Ground state of 28 particles with the Yukawa repulsion exp(−3r)/r in a hard-walled disc

28 identical classical particles are confined to the disc ρ ≤ 1 in 2 dimensions. Each of the 378 pairs adds v = exp(−3r)/r, with r the straight-line distance. Enclose the lowest energy E₀ over all configurations.

Bounds are rounded outwards (lower ones down, upper ones up). Gaps come from the printed bounds, and shares of the gap are rounded so that they add up.

The tangent in r² at r = 1.44 gives v ≥ 0.033803 − 0.011848r² (rounded outwards). All points lie in a ball of squared radius 1, so Σ_pairs r² ≤ 784, and E₀ ≥ 3.4. A regular 28-gon at ρ = 1 has the distances 0.224, 0.445, 0.661, 0.868, 1.064, 1.247, 1.414, 1.564, 1.693, 1.802, 1.888, 1.95, 1.987, 2. Unrounded, they give v = 2.28, 0.591, 0.209, 0.0853, 0.0386, 0.0190, 0.0102, 0.00587, 0.00367, 0.00249, 0.00184, 0.00148, 0.00130, 0.00124, so E₀ ≤ 91.1.

The best of 600 numerical descents (no symmetry), with its particles grouped by ρ, and with distances and energies from the unrounded positions:
particles | ρ | azimuths φ (°) | nearest r | Σv within
1 | 0 | – | 0.537 | 0
8 | 0.537 | 16 61 106 151 196 241 286 331 | 0.411 | 7.314
19 | 1 | 0 19 38 57 76 95 114 133 152 171 189 209 227 246 265 284 303 322 341 | 0.328 | 27.533
Pairs between rows add 2.976 (1 with 2), 0.946 (1 with 3), 17.327 (2 with 3). The total, verified and rounded up, gives E₀ ≤ 56.096.

Let K(x, x′) = Σ_m K_m(ρ, ρ′) cos m(φ − φ′). If each K_m is a positive semidefinite form in a few functions of ρ, then Σ_ij K, with i = j included, is a sum of squares. Subtracting it and sharing the one-body terms among the pairs gives E₀ ≥ 378 min [v − 2K(x, x′) + W(x) + W(x′)] with W = −K(x, x)/27. With functions adapted to the trial configuration above, a semidefinite program picks K at sampled positions, and the minimum is then bounded rigorously on small cells that cover all positions. Its dual, the relaxed optimum, is a pair distribution that no configuration need have. The table gives its (uncertified) particle count and mean ρ in zones cut midway between the rows above. Gaps are relative to 28a|v′(a)| = 63.0, with a = 0.329 the median nearest distance.
functions for m = 0, 1, … | relaxed optimum | lower bound | gap | seconds
4 2 2 1 1 | 1.17 at 0.24, 1.77 at 0.43, 25.06 at 1 | 29.0 | 43% | 6.5
5 3 3 2 2 1 1 1 | 0.81 at 0.11, 5.25 at 0.48, 21.94 at 1 | 45.7 | 17% | 7.4
6 5 4 4 3 3 2 2 2 1 1 1 1 | 1.17 at 0.07, 7.43 at 0.53, 19.4 at 1 | 54.73 | 2.2% | 7.6
8 7 6 6 5 5 4 4 4 3 3 3 2 2 1 1 1 1 1 | 1.85 at 0.18, 7.74 at 0.57, 18.41 at 1 | 56.017 | 0.13% | 14
11 9 9 8 8 7 7 6 6 6 5 5 4 4 4 3 3 3 2 2 2 1 1 1 1 1 | 1.8 at 0.17, 7.77 at 0.56, 18.43 at 1 | 56.028 | 0.11% | 27

A harmonic costs nothing on a thin ring where its own sum vanishes. On the trial's largest row, the unrounded angles give Σ_ij cos m(φ − φ′) = 0, 0, 3×10⁻⁶, 0, 5×10⁻⁸, 0, 0, 0.004, 0, 0, 0.01, 0, 0, 3×10⁻⁷ for m = 1 to 14. Of the best kernel's gap of 0.068 (with shares from unrounded values), 6% is the trial's Σ_ij K, led by m = 0 (5%). Passing from sampled positions to whole cells loses 64%, and the rest is pairs above the minimum.

The number n of particles with ρ < 0.28125 is 1 in the trial and 1.8 in the best kernel's relaxed optimum. Once n is fixed, pairs with two, one or no particles there can have separate minima. For n = 1 a new kernel gives 27 × 0.144255 + 351 × 0.148577 ≥ 56.045. One more kernel is made for n = 0 and one for n = 2 to 28 together (116 s in all), and each n takes the best bound from any kernel, the earlier ones included:
n | E, at least
0 | 56.380
1 | 56.045
2 | 56.034
3 | 56.116
4 to 28 | 56.198
Bounds above 56.096 rule out all but n = 1 and 2 for a ground state. In all, 56.034 ≤ E₀ ≤ 56.096, a gap of 0.098% against the tangent's 84%.